Frustrating spins 1 and 3/2 on a triakis tetrahedron

Sites 1, 3, 5, 8 have spin s = 1; sites 2, 4, 6, 7 have spin s = 3/2. H = Σ J Sᵢ·Sⱼ over 18 bonds:
J = 1 on 1–2, 1–4, 1–7, 2–3, 2–8, 3–4, 3–6, 4–5, 5–6, 5–7, 6–8, 7–8
J = x on 2–4, 2–6, 2–7, 4–6, 4–7, 6–7
As x rises from 0, bound the first point x* at which the ground state's total spin changes.

Bounds are rounded outwards (lower ones down, upper ones up), and the intercepts and slopes of the states' lines are rounded up. Percentages come from the printed bounds.

Write H = A + xB. For x ≤ 0, Lieb–Mattis applies to the sublattices {1,3,5,8} and {2,4,6,7}, of spins 4×1 = 4 and 4×3/2 = 6, so S = 2. Let E be the lowest energy with S = 2, and F that of the other 10 sectors. Certified diagonalization (0.4 s) gives, at x = 0:
S | multiplets | energy ≥ | slope ⟨B⟩ ≤
0 | 168 | −16.111 | 1.833
1 | 451 | −18.838 | 6.937
2 | 601 | −21.659 | 13.009
3 | 598 | −19.334 | 13.059
4 | 482 | −16.240 | 13.123
5 | 322 | −12.383 | 13.198
The 5 sectors left out have energy ≥ −7.769.

Split B into solvable pieces, with S(…) summing spins:
  0.5 S(2,4,6,7)² ≥ 0
Subtract the squares' s(s+1) terms, 2×3.75 = 7.5. So B ≥ −7.5. By Weyl, F ≥ −19.334 − 7.5x while E's state at x = 0 gives E ≤ −21.658 + 13.009x, so x* ≥ 2.324/20.509 ≥ 0.113.

E and F are concave, so they lie above their chords and below their states' lines ⟨A⟩ + x⟨B⟩. The spin holds while one of E's lines is under F's chords, and has changed once one of F's lines is under E's chords. A coarse scan first finds the spin changed at x = 0.5, so start there.
x = 0.5: E ≥ −15.305 with line −21.413 + 12.219x, and F ≥ −15.52 (S = 1) with line −18.597 + 6.157x.
  −21.413 + 12.219x minus F's chord is −2.079 at 0 and 0.2165 at 0.5, so x* ≥ 0.5×2.079/2.2955 ≥ 0.452.
  −18.597 + 6.157x minus E's chord is 3.062 at 0 and −0.2135 at 0.5, so x* ≤ 0.5×3.062/3.2755 ≤ 0.468.
x = 0.46: E ≥ −15.7953 with line −21.4711 + 12.3389x, and F ≥ −15.7681 (S = 1) with line −18.6532 + 6.2721x.
  [0, 0.46] is safe: at worst, at 0.46, −15.795 < −15.769.
  −21.4711 + 12.3389x minus F's chord is −0.027106 at 0.46 and 0.21835 at 0.5, so x* ≥ 0.46 + 0.04×0.027106/0.245456 ≥ 0.4644.
  −18.6532 + 6.2721x minus E's chord is 0.027266 at 0.46 and −0.21215 at 0.5, so x* ≤ 0.46 + 0.04×0.027266/0.239416 ≤ 0.4646.

So 0.4644 ≤ x* ≤ 0.4646. The width is 0.043% of the lower end, and Weyl's bound reached 24% of that end. To first order in x, S = 1 would cross at (−18.838 + 21.659)/(13.009 − 6.937) ≈ 0.465. Classical spins start to cant near 0.444. Further diagonalization finds a ground state with S = 1 at x = 0.466 and 0.5; S = 0 at x = 1, 1.5, 2, 3, 5 and 10.